A parabolic quantum dot with Dresselhaus coupling in a magnetic field

An electron in the continuum plane has H = ½π² + 2r² + (1/3)(σ_xπ_x − σ_yπ_y) + σ_z, with π = p + 1.5(−y, x) for a field B = 3, Pauli matrices σ and ħ = m = e = 1. Enclose E, the second level with J = L_z − σ_z/2 = 1/2.

Bounds, including intermediate ones, are rounded outwards (lower ones down, upper ones up). Relative gaps and percentages come from the printed numbers.

The Fock–Darwin frequencies are Ω = √(4 + 2.25) = 2.5 and Ω ± B/2 = 4 and 1. With n₊ and n₋ circular quanta, L_z = n₊ − n₋ and the energy is 2.5 + 4n₊ + n₋ + σ_z. The coupling raises n₊ while turning ↓ to ↑, with the squared element (1/3·4)²(n₊ + 1)/2.5 = (32/45)(n₊ + 1), and raises n₋ while turning ↑ to ↓, with (2/45)(n₋ + 1). The sector is a chain with energies aᵢ and bonds bᵢ from i to i + 1:
i | n₊, n₋, spin | aᵢ | bᵢ²
0 | 0, 0, ↓ | 1.5 | 32/45
1 | 1, 0, ↑ | 7.5 | 2/45
2 | 1, 1, ↓ | 6.5 | 64/45
3 | 2, 1, ↑ | 12.5 | 4/45
4 | 2, 2, ↓ | 11.5 | 32/15
5 | 3, 2, ↑ | 17.5 | 2/15
6 | 3, 3, ↓ | 16.5 | 128/45
7 | 4, 3, ↑ | 22.5 | 8/45

Cutting the chain gives upper bounds. For lower bounds, Cauchy–Schwarz trades each bond b of the tail for shifts −w and −b²/w of its two sites. If the tail then stays above ε, there are at most as many levels below ε as negative pivots dᵢ = aᵢ − ε − bᵢ²/dᵢ₊₁.

Keep 3 sites, with w alternating between 0.23 and 0.018 from b₂ on. Site 3 becomes 12.5 − 0.018 − (64/45)/0.23 ≥ 6.29, and site 4 becomes 11.5 − 0.23 − (4/45)/0.018 ≥ 6.33. Every two sites these rise by 1.9 and 2.5. At ε = 6.23:
  d₂ = 0.27 − 0.23 ≈ 0.0400
  d₁ = 1.27 − (2/45)/0.0400 ≈ 0.159
  d₀ = −4.73 − (32/45)/0.159 ≈ −9.2
With one negative pivot, E ≥ 6.23. The plain cut at ε = 6.47 has
  d₂ = 0.03
  d₁ = 1.03 − (2/45)/0.0300 ≈ −0.451
  d₀ = −4.97 + (32/45)/0.451 ≈ −3.4
With two negative pivots, E ≤ 6.47.

Keep 6 sites, with w alternating between 0.014 and 0.18 from b₅ on. Site 6 becomes 16.5 − 0.18 − (2/15)/0.014 ≥ 6.796190476, and site 7 becomes 22.5 − 0.014 − (128/45)/0.18 ≥ 6.683530864. Every two sites these rise by 1.8 and 1.0. At ε = 6.240612955:
  d₅ = 11.259387045 − 0.014 ≈ 11.245387045
  d₄ = 5.259387045 − (32/15)/11.245387045 ≈ 5.0696796277
  d₃ = 6.259387045 − (4/45)/5.0696796277 ≈ 6.241853611841
  d₂ = 0.259387045 − (64/45)/6.241853611841 ≈ 0.0315345014023
  d₁ = 1.259387045 − (2/45)/0.0315345014023 ≈ −0.1500040177
  d₀ = −4.740612955 + (32/45)/0.1500040177 ≈ 0.00000081
With one negative pivot, E ≥ 6.240612955. The plain cut at ε = 6.240612984 has
  d₅ = 11.259387016
  d₄ = 5.259387016 − (32/15)/11.259387 ≈ 5.06991548
  d₃ = 6.259387016 − (4/45)/5.06991548 ≈ 6.2418543985
  d₂ = 0.259387016 − (64/45)/6.2418543985 ≈ 0.031534501119
  d₁ = 1.259387016 − (2/45)/0.031534501119 ≈ −0.1500040594
  d₀ = −4.740612984 + (32/45)/0.1500040594 ≈ −0.00000054
With two negative pivots, E ≤ 6.240612984.

In exact arithmetic, with gaps relative to the oscillator energy 2.5:
sites | first w | lower | upper | relative gap | seconds
2 | 0.96 | 6.1 | 7.7 | 0.64 | 0.03
3 | 0.23 | 6.23 | 6.47 | 0.096 | 0.05
4 | 0.018 | 6.24059 | 6.24122 | 2.5e-4 | 0.04
5 | 0.19 | 6.240612 | 6.240635 | 9.2e-6 | 0.04
6 | 0.014 | 6.240612955 | 6.240612984 | 1.2e-8 | 0.04

The eigenstate's weights on sites 0 to 5 are about 6.7e-4, 0.0211, 0.9437, 0.0344, 1.2e-4 and 2.0e-6 (uncertified). They give ⟨σ_z⟩ ≈ −0.889. Second-order perturbation theory from site 2 gives 6.5 − (2/45)/1 − (64/45)/6 ≈ 6.2185, which is below the best lower bound by 0.88% of 2.5.

The lowest level at six values of J:
J | without the coupling | lower | upper
3/2 | 5.5 | 5.27134 | 5.27135
1/2 | 1.5 | 1.38356 | 1.38357
−1/2 | 2.5 | 2.34562 | 2.34563
−3/2 | 3.5 | 3.30993 | 3.30994
−5/2 | 4.5 | 4.27615 | 4.27616
−7/2 | 5.5 | 5.24399 | 5.24400
Of these, J = 1/2 is the lowest. Any other J has n₊ ≥ 2 or n₋ ≥ 4, so its quanta carry at least 4. Completing squares with a share 0.2 of that energy absorbs the coupling, and leaves at least 2.5 + 0.8·4 + min(−1 − (8/45)/0.2, 1 − (2/45)/0.2) ≥ 3.811, so J = 1/2 is the ground state.